Ground state of a quantum graph with three independent loops and six Dirichlet ends

The wires are AB, AJ, BC, BD, BE, CF, DG, EJ, FH, GH, HI, HJ, AO, CO, DO, EO, FO, GO of length 1. On each, the Hamiltonian is −d²/dx². At an end marked O, ψ = 0. At the vertices A to J, ψ is continuous and its outgoing slopes add up to zero. Bound the lowest level λ₁.

Bounds are rounded outwards (lower ones down, upper ones up), and the tabulated energies are rounded up. Gaps come from the printed bounds.

The total length is 18, and cutting HI would isolate a part from O, so rearrangement onto an interval with one free end gives λ₁ ≥ π²/1296 ≥ 0.00761.

The torsion function w solves −w″ = 1. Its vertex values, named after the vertices, obey Σ(own − neighbour's)/ℓ = Σℓ/2, summed over a vertex's wires, of lengths ℓ:

6A − 2B − 2J = 3
−A + 4B − C − D − E = 2
−2B + 6C − 2F = 3
−2B + 6D − 2G = 3
−2B + 6E − 2J = 3
−2C + 6F − 2H = 3
−2D + 6G − 2H = 3
−F − G + 4H − I − J = 2
−2H + 2I = 1
−2A − 2E − 2H + 6J = 3

So (A, B, C, D, E, F, G, H, I, J) = (16, 18, 14, 14, 16, 15, 15, 22, 25, 21)/6.

wire | ℓ | w, with x from the first end | maximum | ∫w | ∫w²
AB | 1 | 8/3 + 5x/6 − x²/2 | 3.014 at x = 5/6 | 35/12 | 8.52
AJ | 1 | 8/3 + 4x/3 − x²/2 | 7/2 at J | 19/6 | 10.09
BC | 1 | 3 − x/6 − x²/2 | 3 at B | 11/4 | 7.60
BD | 1 | 3 − x/6 − x²/2 | 3 at B | 11/4 | 7.60
BE | 1 | 3 + x/6 − x²/2 | 3.014 at x = 1/6 | 35/12 | 8.52
CF | 1 | 7/3 + 2x/3 − x²/2 | 23/9 at x = 2/3 | 5/2 | 6.25
DG | 1 | 7/3 + 2x/3 − x²/2 | 23/9 at x = 2/3 | 5/2 | 6.25
EJ | 1 | 8/3 + 4x/3 − x²/2 | 7/2 at J | 19/6 | 10.09
FH | 1 | 5/2 + 5x/3 − x²/2 | 11/3 at H | 19/6 | 10.14
GH | 1 | 5/2 + 5x/3 − x²/2 | 11/3 at H | 19/6 | 10.14
HI | 1 | 11/3 + x − x²/2 | 25/6 at I | 4 | 16.02
HJ | 1 | 11/3 + x/3 − x²/2 | 67/18 at x = 1/3 | 11/3 | 13.45
AO | 1 | 8/3 − 13x/6 − x²/2 | 8/3 at A | 17/12 | 2.60
CO | 1 | 7/3 − 11x/6 − x²/2 | 7/3 at C | 5/4 | 2.02
DO | 1 | 7/3 − 11x/6 − x²/2 | 7/3 at D | 5/4 | 2.02
EO | 1 | 8/3 − 13x/6 − x²/2 | 8/3 at E | 17/12 | 2.60
FO | 1 | 5/2 − 2x − x²/2 | 5/2 at F | 4/3 | 2.30
GO | 1 | 5/2 − 2x − x²/2 | 5/2 at G | 4/3 | 2.30

For a positive function, the least value of −w″/w is a lower bound (Barta), so λ₁ ≥ 1/max w ≥ 0.2400. As a trial state, w gives λ₁ ≤ ∫w/∫w² ≈ 44.667/128.51, at most 0.3476.

Grounding one more vertex (ψ = 0 there) gives a lowest level of at most λ₂. The new torsion function peaks at 143/42 for A, 3.284 for B, 3.543 for C, 3.543 for D, 143/42 for E, 2.925 for F, 2.925 for G, 2.185 for H, 2.742 for I and 2.493 for J. With H grounded it has A = 120/67, B = 146/67, C = 105/67, D = 105/67, E = 120/67, F = 137/134, G = 137/134, I = 1/2, J = 227/134 and peaks on AB and on BE, so Barta gives λ₂ ≥ 0.457.

With more digits, the energy of w is 44.6667/128.511 ≈ 0.34757, and its variance is 18/128.511 − 0.34757² ≈ 0.01926. Temple's bound is 0.34757 − 0.01926/(0.457 − 0.34757), so λ₁ ≥ 0.1715, no better than Barta's 0.2400. Each further step solves −v″ = w and replaces w by v. The table gives its energy and variance, and Temple's bound both with λ₂ ≥ 0.457 and with λ₂ ≥ 0.945, which an exact count of levels proves.

step | upper | variance | lower, with 0.457 | with 0.945 | smaller gap/upper | time so far
1 | 0.3476 | 0.01926 | 0.1715 | 0.3153 | 9.3% | <1 ms
2 | 0.34223 | 0.0003275 | 0.33937 | 0.34168 | 0.16% | 2 ms
3 | 0.3418676 | 2.95×10⁻⁵ | 0.341611 | 0.341818 | 0.015% | 5 ms
4 | 0.3418297 | 3.26×10⁻⁶ | 0.3418013 | 0.3418242 | 0.0016% | 7 ms